LiHe₃⁸⁺ as an irregular cluster: a lower bound from the local energy, built term by term

An electron moves around these fixed nuclei, with positions (x, y, z) in bohr:
  1: charge 3 at (−0.13, −0.1, −0.08)
  2: charge 2 at (0.28, −0.08, 0.18)
  3: charge 2 at (0.46, 0.2, −0.04)
  4: charge 2 at (−0.3, 0.22, 0.1)
E is the ground-state energy. In atomic units, without the constant repulsion between the nuclei, H = −∇²/2 + V, where V is the sum over the nuclei of −(charge)/(distance from the nucleus). Write Δ for ∇².
A variational calculation with many Gaussians gives E ≈ −16.75 (computed). The task is to prove a lower bound without a basis set.

Terms that are alike share a coefficient, and are written as sums:
  Σ is over all the nuclei
  Σ_A is over nucleus 1
  Σ_B is over nucleus 2
  Σ_C is over nucleus 3
  Σ_D is over nucleus 4
  Σ_K is over the pair (1, 4), 0.40 apart
  Σ_L is over the pair (2, 3), 0.40 apart
  Σ_M is over the pair (1, 2), 0.49 apart
  Σ_N is over the pair (3, 4), 0.77 apart
Inside a sum, a is the electron's distance from the first nucleus and b from the second. So |∇a| = 1 and Δa = 2/a, and c = ∇a·∇b is the cosine of the angle between the directions to the two nuclei. Also r² = x² + y² + z².

The local energy of φ = exp(−S) is
  W = Hφ/φ = V + ΔS/2 − |∇S|²/2.
For any state ψ, integration by parts gives ⟨ψ|H − W|ψ⟩ = ∫|∇ψ − ψ∇φ/φ|²/2 ≥ 0, so E ≥ inf W (Barta's inequality). Here S must be finite inside the region. It may have cusps, but no kink across a surface, which would add a delta function to W. W is concave in the coefficients of S, so optimizing them is a convex problem with one constraint for each configuration, and only a few constraints are active. Adding a multiple of f to S changes W at the rate Δf/2 − ∇S·∇f. It can raise the best bound by at most its coefficient times the sum of these rates, weighted by the active constraints' Lagrange multipliers. Limits are for ε → 0⁺. Where W diverges, the constraint is that its leading coefficient is not negative, and the rates are those of that coefficient. The rates use the printed coefficients. Multipliers and optimized values are only computed. The multipliers add up to 1, apart from those where W diverges, and negligible ones are left out. “Proved” means that W ≥ the bound was verified for all configurations by interval arithmetic on boxes, with 1/r as a coordinate far away, and with each pole bounded through its coefficient. Proved bounds are rounded down, and the gaps and their percentages come from the bounds and E as printed.

Start with S = α Σ_A(a) + β Σ_B(a) + γ Σ_C(a) + δ Σ_D(a), a product of orbitals on all the nuclei. W's poles at the nuclei must not be negative, so α ≥ 3, β ≥ 2, γ ≥ 2 and δ ≥ 2. But far away all the ∇a are parallel, so |∇S|² tends to at least 81, and the best bound is only −81/2. S needs each cusp only near its own nucleus.

Each new term comes from a scan of simple ones, with additive constants sized from the variational calculation. Every candidate in turn is added, with all the coefficients roughly optimized, and one is picked by how close its bound comes to the computed E, with a penalty for a long formula. The other candidates shown are sampled afterwards, favouring those that gain, but leaving out any that beat it or nearly tie. Pairs of the candidates shown are tried too, though some may be skipped. A pair is kept only if it looks clearly better than those tried that include the term picked and have no tiny coefficient. The search also tries dropping a term that it added earlier, or changing any additive constant in it. These tries are reported only when they are adopted.

Round 1. About 400 candidates are tried for a term ηf, including these:
  f = Σ_M(ab/(0.3 + a + b)), Δf = Σ_M(2a/(b(0.3 + a + b)) + 2b/(a(0.3 + a + b)) + 2c/(0.3 + a + b) − 2a(2 + c)/(0.3 + a + b)² − 2b(2 + c)/(0.3 + a + b)² + 4ab(1 + c)/(0.3 + a + b)³).
  f = Σ_M((a − b)⁴), Δf = Σ_M(8(a − b)³/a − 8(a − b)³/b + 24(1 − c)(a − b)²).
  f = Σ_L(ab/(a + b)), Δf = Σ_L(2a/(b(a + b)) + 2b/(a(a + b)) + 2c/(a + b) − 2a(2 + c)/(a + b)² − 2b(2 + c)/(a + b)² + 4ab(1 + c)/(a + b)³).
  f = Σ_K(a/(a + b)), Δf = Σ_K(2/(a(a + b)) − 2(2 + c)/(a + b)² − 2a/(b(a + b)²) + 4a(1 + c)/(a + b)³).
  f = ln(2 Σ_A(exp(−2.5a)) + Σ_B(exp(−2.5a)) + Σ_C(exp(−2.5a)) + Σ_D(exp(−2.5a))).
  f = ln(Σ_A(exp(−4a)) + Σ_B(exp(−4a)) + Σ_C(exp(−4a)) + 0.5 Σ_D(exp(−4a))).
  f = z²/(0.03 + r²), Δf = 2/(0.03 + r²) − 14z²/(0.03 + r²)² + 8r²z²/(0.03 + r²)³.
With all the coefficients optimized again:
  f | best η | bound
  Σ_M(ab/(0.3 + a + b)) | 4.4 | −24.0
  Σ_M((a − b)⁴) | −3.1 | −26.8
  Σ_L(ab/(a + b)) | 2.3 | −30.8
  Σ_K(a/(a + b)) | no gain (meaning under about 1% of what is left to gain)
  ln(2 Σ_A(exp(−2.5a)) + Σ_B(exp(−2.5a)) + Σ_C(exp(−2.5a)) + Σ_D(exp(−2.5a))) | −1.6 | −17.3
  ln(Σ_A(exp(−4a)) + Σ_B(exp(−4a)) + Σ_C(exp(−4a)) + 0.5 Σ_D(exp(−4a))) | −0.67 | −17.7
  z²/(0.03 + r²) | no gain
Keep ln(2 Σ_A(exp(−2.5a)) + Σ_B(exp(−2.5a)) + Σ_C(exp(−2.5a)) + Σ_D(exp(−2.5a))), so that S = α Σ_A(a) + β Σ_B(a) + γ Σ_C(a) + δ Σ_D(a) + η ln(2 Σ_A(exp(−2.5a)) + Σ_B(exp(−2.5a)) + Σ_C(exp(−2.5a)) + Σ_D(exp(−2.5a))).
With η = −1.6, δ = 0.2, γ = 0.16, β = 0.25 and α = 0.37, E ≥ −17.33 is proved, which leaves a gap of 0.58 to the computed E.
At the optimum, the active constraints are:
  (1) (−0.13, 0.1, −0.22), 0.24 from nucleus 1: multiplier 0.58
  (2) (0.39, −0.16, 0.21), 0.14 from nucleus 2: multiplier 0.26
  (3) (−0.18, −0.13, 0.17), 0.26 from nucleus 1: multiplier 0.14
  (4) (−0.27, −0.15, −0.16), 0.17 from nucleus 1: multiplier 0.02

Round 2. About 350 candidates are tried for a term ζf, including these:
  f = Σ_N(a/(0.3 + b)), Δf = Σ_N(2/(a(0.3 + b)) − 2a/(b(0.3 + b)²) − 2c/(0.3 + b)² + 2a/(0.3 + b)³).
  f = 1/Σ(a), for which, with m for the sum, ∇m = Σ((1)∇a), Δm = Σ(2/a) and Δf = 2|∇m|²/m³ − Δm/m².
  f = √(0.3 + r²), Δf = 3/√(0.3 + r²) − r²/((0.3 + r²)√(0.3 + r²)).
  f = Σ_M(ln(a + b)), Δf = Σ_M(2/(a(a + b)) + 2/(b(a + b)) − 2(1 + c)/(a + b)²).
  f = z²/(0.03 + r²).
With all the coefficients optimized again:
  f | rates at (1), (2), (3), (4) | weighted sum | best ζ | bound
  Σ_N(a/(0.3 + b)) | 1.6, 0.99, −2.0, −2.0 | 0.87 | 0.023 | −17.30
  1/Σ(a) | 0.92, 2.0, 0.90, 2.4 | 1.2 | 0.096 | −17.25
  √(0.3 + r²) | 0.75, −0.96, 0.73, −0.33 | 0.28 | 0.98 | −17.12
  Σ_M(ln(a + b)) | −3.0, −2.3, −0.54, −4.6 | −2.5 | −0.099 | −17.13
  z²/(0.03 + r²) | −13, 1.4, −5.1, 0.93 | −7.9 | −0.0037 | −17.30
Keep √(0.3 + r²), so that S = α Σ_A(a) + β Σ_B(a) + γ Σ_C(a) + δ Σ_D(a) + η ln(2 Σ_A(exp(−2.5a)) + Σ_B(exp(−2.5a)) + Σ_C(exp(−2.5a)) + Σ_D(exp(−2.5a))) + ζ√(0.3 + r²).
With ζ = 1, η = −1.86, δ = −0.01, γ = −0.08, β = 0.04 and α = −0.24, E ≥ −17.13 is proved, which leaves a gap of 0.38.
At the optimum, the active constraints are:
  (1) (0.43, −0.22, 0.05), 0.24 from nucleus 2: multiplier 0.34
  (2) (0.3, 0.13, 0.37), 0.28 from nucleus 2: multiplier 0.29
  (3) (−0.08, 0.1, −0.07), 0.21 from nucleus 1: multiplier 0.19
  (4) (−0.26, −0.05, −0.08), 0.14 from nucleus 1: multiplier 0.18

Round 3. About 350 candidates are tried for a term κf, including these:
  f = Σ_K(ab/(1 + a + b)), Δf = Σ_K(2a/(b(1 + a + b)) + 2b/(a(1 + a + b)) + 2c/(1 + a + b) − 2a(2 + c)/(1 + a + b)² − 2b(2 + c)/(1 + a + b)² + 4ab(1 + c)/(1 + a + b)³).
  f = ln(Σ(1/(0.5 + a))), for which, with m for the sum, ∇m = Σ((−1/(0.5 + a)²)∇a), Δm = Σ(2/(0.5 + a)³ − 2/(a(0.5 + a)²)) and Δf = Δm/m − |∇m|²/m².
  f = Σ_K(ab/(0.3 + a + b)), Δf = Σ_K(2a/(b(0.3 + a + b)) + 2b/(a(0.3 + a + b)) + 2c/(0.3 + a + b) − 2a(2 + c)/(0.3 + a + b)² − 2b(2 + c)/(0.3 + a + b)² + 4ab(1 + c)/(0.3 + a + b)³).
  f = Σ_M(1/(0.1 + ab)), Δf = Σ_M(−2a/(b(0.1 + ab)²) − 2b/(a(0.1 + ab)²) − 2c/(0.1 + ab)² + 2a²/(0.1 + ab)³ + 2b²/(0.1 + ab)³ + 4abc/(0.1 + ab)³).
  f = xy/(0.3 + r²), Δf = 8r²xy/(0.3 + r²)³ − 14xy/(0.3 + r²)².
  f = x²/√(0.1 + r²), Δf = −7x²/((0.1 + r²)√(0.1 + r²)) + 3r²x²/((0.1 + r²)²√(0.1 + r²)) + 2/√(0.1 + r²).
With all the coefficients optimized again:
  f | rates at (1), (2), (3), (4) | weighted sum | best κ | bound
  Σ_K(ab/(1 + a + b)) | −0.87, −0.64, 0.56, 0.62 | −0.26 | −0.13 | −17.10
  ln(Σ(1/(0.5 + a))) | 1.4, 1.5, −1.7, −1.3 | 0.35 | 0.52 | −17.01
  Σ_K(ab/(0.3 + a + b)) | −1.1, −0.83, 0.63, 0.79 | −0.35 | −0.088 | −17.10
  Σ_M(1/(0.1 + ab)) | 33, 33, −3.8, −2.1 | 20 | 0.0013 | −17.10
  xy/(0.3 + r²) | 3.9, −1.4, 0.97, −0.79 | 0.96 | no gain
  x²/√(0.1 + r²) | −3.4, 0.048, 2.5, −3.7 | −1.3 | −0.013 | −17.11
Keep ln(Σ(1/(0.5 + a))), so that S = α Σ_A(a) + β Σ_B(a) + γ Σ_C(a) + δ Σ_D(a) + η ln(2 Σ_A(exp(−2.5a)) + Σ_B(exp(−2.5a)) + Σ_C(exp(−2.5a)) + Σ_D(exp(−2.5a))) + ζ√(0.3 + r²) + κ ln(Σ(1/(0.5 + a))).
With κ = 0.5, ζ = 0.55, η = −1.91, δ = 0.12, γ = 0.08, β = 0.187 and α = 0.055, E ≥ −17.02 is proved, which leaves a gap of 0.27.
At the optimum, the active constraints with the largest multipliers, apart from those where W diverges, are:
  (1) (−0.14, 0.19, −0.16), 0.30 from nucleus 1: multiplier 0.411
  (2) (0.18, 0.12, 0.49), 0.38 from nucleus 2: multiplier 0.25
  (3) (0.37, −0.19, 0.04), 0.20 from nucleus 2: multiplier 0.25
  (4) (−0.17, −0.07, 0.25), 0.33 from nucleus 1: multiplier 0.08

Round 4. About 330 candidates are tried for a term νf, including these:
  f = Σ_M(a/(1 + b)), Δf = Σ_M(2/(a(1 + b)) − 2a/(b(1 + b)²) − 2c/(1 + b)² + 2a/(1 + b)³).
  f = ln(Σ(a)), for which, with m for the sum, ∇m = Σ((1)∇a), Δm = Σ(2/a) and Δf = Δm/m − |∇m|²/m².
  f = Σ_M(ab/(1 + a + b)), Δf = Σ_M(2a/(b(1 + a + b)) + 2b/(a(1 + a + b)) + 2c/(1 + a + b) − 2a(2 + c)/(1 + a + b)² − 2b(2 + c)/(1 + a + b)² + 4ab(1 + c)/(1 + a + b)³).
  f = Σ_D(√(0.1 + a²)), Δf = Σ_D(3/√(0.1 + a²) − a²/((0.1 + a²)√(0.1 + a²))).
  f = ln(Σ_A(exp(−2.5a)) + Σ_B(exp(−2.5a)) + Σ_C(exp(−2.5a)) + 0.03 Σ_D(exp(−2.5a))).
With all the coefficients optimized again:
  f | best ν | bound
  Σ_M(a/(1 + b)) | −0.33 | −16.957
  ln(Σ(a)) | −0.036 | −16.992
  Σ_M(ab/(1 + a + b)) | 0.48 | −16.946
  Σ_D(√(0.1 + a²)) | no gain
  ln(Σ_A(exp(−2.5a)) + Σ_B(exp(−2.5a)) + Σ_C(exp(−2.5a)) + 0.03 Σ_D(exp(−2.5a))) | no gain
Keep Σ_M(ab/(1 + a + b)), so that S = α Σ_A(a) + β Σ_B(a) + γ Σ_C(a) + δ Σ_D(a) + η ln(2 Σ_A(exp(−2.5a)) + Σ_B(exp(−2.5a)) + Σ_C(exp(−2.5a)) + Σ_D(exp(−2.5a))) + ζ√(0.3 + r²) + κ ln(Σ(1/(0.5 + a))) + ν Σ_M(ab/(1 + a + b)).
With ν = 0.5, κ = 0.3, ζ = 0.65, η = −1.75, δ = 0.14, γ = 0.06, β = 0.15 and α = 0.009, E ≥ −16.96 is proved, which leaves a gap of 0.21.
At the optimum, the active constraints are:
  (1) (0.43, −0.24, 0.02), 0.27 from nucleus 2: multiplier 0.43
  (2) (−0.26, 0.23, −0.25), 0.35 from nucleus 4: multiplier 0.28
  (3) (−0.02, 0.03, 0.08), 0.23 from nucleus 1: multiplier 0.25
  (4) (−0.38, 0.23, 0.08), 0.083 from nucleus 4: multiplier 0.04
  (5) (ε − 0.13, −0.1, −0.08), on nucleus 1: εW → α − 1.75η − 0.803κ + 0.327ν − 3 (to three digits), multiplier 0.52
  (6) (ε − 0.3, 0.22, 0.1), on nucleus 4: εW → δ − 1.21η − 0.841κ − 2 (to three digits), multiplier 0.17

Round 5. About 330 candidates are tried for a term τf, including these:
  f = ln(Σ_A(exp(−6a)) + 30 Σ_B(exp(−6a)) + Σ_C(exp(−6a)) + Σ_D(exp(−6a))).
  f = ln(Σ_A(exp(−2.5a)) + Σ_B(exp(−2.5a)) + 0.1 Σ_C(exp(−2.5a)) + Σ_D(exp(−2.5a))).
  f = Σ_L(a/(0.1 + b)), Δf = Σ_L(2/(a(0.1 + b)) − 2a/(b(0.1 + b)²) − 2c/(0.1 + b)² + 2a/(0.1 + b)³).
  f = 1/(0.1 + r²), Δf = 8r²/(0.1 + r²)³ − 6/(0.1 + r²)².
  f = Σ_N(a/(a + b)), Δf = Σ_N(2/(a(a + b)) − 2(2 + c)/(a + b)² − 2a/(b(a + b)²) + 4a(1 + c)/(a + b)³).
  f = xy/(0.3 + r²)², Δf = 24r²xy/(0.3 + r²)⁴ − 28xy/(0.3 + r²)³.
  f = Σ_N((a − b)³), Δf = Σ_N(−6a²/b + 30a + 6b²/a − 30b − 12ac + 12bc).
With all the coefficients optimized again:
  f | rates at (1), (2), (3), (4), (5), (6) | weighted sum | best τ | bound
  ln(Σ_A(exp(−6a)) + 30 Σ_B(exp(−6a)) + Σ_C(exp(−6a)) + Σ_D(exp(−6a))) | 0.52, 15, −16, −19, −2.2, −3.6 | −2.1 | −0.026 | −16.926
  ln(Σ_A(exp(−2.5a)) + Σ_B(exp(−2.5a)) + 0.1 Σ_C(exp(−2.5a)) + Σ_D(exp(−2.5a))) | 2.8, 3.3, −4.7, −9.8, −1.5, −1.6 | −0.49 | −0.098 | −16.911
  Σ_L(a/(0.1 + b)) | 0.27, −1.7, 3.3, −0.97, 0, 0 | 0.43 | no gain
  1/(0.1 + r²) | 32, 39, −210, 40, 0, 0 | −26 | −0.00025 | −16.943
  Σ_N(a/(a + b)) | 0.37, −0.033, −1.1, −6.2, 0, −1.3 | −0.59 | −0.013 | −16.942
  xy/(0.3 + r²)² | 7.1, 5.7, 0.34, 7.4, 0, 0 | 5.0 | 0.0042 | −16.935
  Σ_N((a − b)³) | 0.066, 1.4, 1.7, −19, 0, −1.8 | −0.22 | no gain
Keep ln(Σ_A(exp(−2.5a)) + Σ_B(exp(−2.5a)) + 0.1 Σ_C(exp(−2.5a)) + Σ_D(exp(−2.5a))), so that S = α Σ_A(a) + β Σ_B(a) + γ Σ_C(a) + δ Σ_D(a) + η ln(2 Σ_A(exp(−2.5a)) + Σ_B(exp(−2.5a)) + Σ_C(exp(−2.5a)) + Σ_D(exp(−2.5a))) + ζ√(0.3 + r²) + κ ln(Σ(1/(0.5 + a))) + ν Σ_M(ab/(1 + a + b)) + τ ln(Σ_A(exp(−2.5a)) + Σ_B(exp(−2.5a)) + 0.1 Σ_C(exp(−2.5a)) + Σ_D(exp(−2.5a))).
With τ = −0.1, ν = 0.5, κ = 0.3, ζ = 0.6, η = −1.62, δ = 0.14, γ = 0.084, β = 0.15 and α = 0.09, E ≥ −16.918 is proved, which leaves a gap of 0.17.
At the optimum, the active constraints with the largest multipliers, apart from those where W diverges, are:
  (1) (0.51, −0.22, 0.05), 0.30 from nucleus 2: multiplier 0.381
  (2) (−0.16, −0.07, 0.15), 0.23 from nucleus 1: multiplier 0.3
  (3) (−0.17, 0.26, −0.3), 0.42 from nuclei 1 and 4: multiplier 0.18
  (4) (0.02, 0.07, 0.05), 0.26 from nucleus 1: multiplier 0.13

Round 6. About 300 candidates are tried for a term ξf, including these:
  f = Σ_M(ln(0.3 + ab)), Δf = Σ_M(2a/(b(0.3 + ab)) + 2b/(a(0.3 + ab)) + 2c/(0.3 + ab) − a²/(0.3 + ab)² − b²/(0.3 + ab)² − 2abc/(0.3 + ab)²).
  f = Σ_M(ab/(0.3 + a + b)).
  f = Σ_B(1/(0.03 + a²)), Δf = Σ_B(8a²/(0.03 + a²)³ − 6/(0.03 + a²)²).
  f = ln(Σ_A(exp(−6a)) + 0.5 Σ_B(exp(−6a)) + Σ_C(exp(−6a)) + Σ_D(exp(−6a))).
  f = Σ_M(a/(a + b)), Δf = Σ_M(2/(a(a + b)) − 2(2 + c)/(a + b)² − 2a/(b(a + b)²) + 4a(1 + c)/(a + b)³).
  f = Σ_M((a − b)³), Δf = Σ_M(−6a²/b + 30a + 6b²/a − 30b − 12ac + 12bc).
  f = Σ_M((a − b)²/(a + b)²), Δf = Σ_M(4(a − b)/(a(a + b)²) − 4(a − b)/(b(a + b)²) + 4(1 − c)/(a + b)² − 4(a − b)²/(a(a + b)³) − 4(a − b)²/(b(a + b)³) + 12(1 + c)(a − b)²/(a + b)⁴).
With all the coefficients optimized again:
  f | best ξ | bound
  Σ_M(ln(0.3 + ab)) | −0.042 | −16.908
  Σ_M(ab/(0.3 + a + b)) | −0.18 | −16.908
  Σ_B(1/(0.03 + a²)) | 0.00032 | −16.889
  ln(Σ_A(exp(−6a)) + 0.5 Σ_B(exp(−6a)) + Σ_C(exp(−6a)) + Σ_D(exp(−6a))) | 0.038 | −16.884
  Σ_M(a/(a + b)) | 0.015 | −16.901
  Σ_M((a − b)³) | no gain
  Σ_M((a − b)²/(a + b)²) | no gain
Keep ln(Σ_A(exp(−6a)) + 0.5 Σ_B(exp(−6a)) + Σ_C(exp(−6a)) + Σ_D(exp(−6a))), so that S = α Σ_A(a) + β Σ_B(a) + γ Σ_C(a) + δ Σ_D(a) + η ln(2 Σ_A(exp(−2.5a)) + Σ_B(exp(−2.5a)) + Σ_C(exp(−2.5a)) + Σ_D(exp(−2.5a))) + ζ√(0.3 + r²) + κ ln(Σ(1/(0.5 + a))) + ν Σ_M(ab/(1 + a + b)) + τ ln(Σ_A(exp(−2.5a)) + Σ_B(exp(−2.5a)) + 0.1 Σ_C(exp(−2.5a)) + Σ_D(exp(−2.5a))) + ξ ln(Σ_A(exp(−6a)) + 0.5 Σ_B(exp(−6a)) + Σ_C(exp(−6a)) + Σ_D(exp(−6a))).
With ξ = 0.04, τ = −0.11, ν = 0.3, κ = 0.4, ζ = 0.59, η = −1.89, δ = 0.092, γ = 0.048, β = 0.09 and α = −0.042, E ≥ −16.888 is proved, which leaves a gap of 0.14.

In all, S = −0.042 Σ_A(a) + 0.09 Σ_B(a) + 0.048 Σ_C(a) + 0.092 Σ_D(a) − 1.89 ln(2 Σ_A(exp(−2.5a)) + Σ_B(exp(−2.5a)) + Σ_C(exp(−2.5a)) + Σ_D(exp(−2.5a))) + 0.59√(0.3 + r²) + 0.4 ln(Σ(1/(0.5 + a))) + 0.3 Σ_M(ab/(1 + a + b)) − 0.11 ln(Σ_A(exp(−2.5a)) + Σ_B(exp(−2.5a)) + 0.1 Σ_C(exp(−2.5a)) + Σ_D(exp(−2.5a))) + 0.04 ln(Σ_A(exp(−6a)) + 0.5 Σ_B(exp(−6a)) + Σ_C(exp(−6a)) + Σ_D(exp(−6a)))
gives E ≥ −16.888. The gap is 0.82% of the binding energy, −E.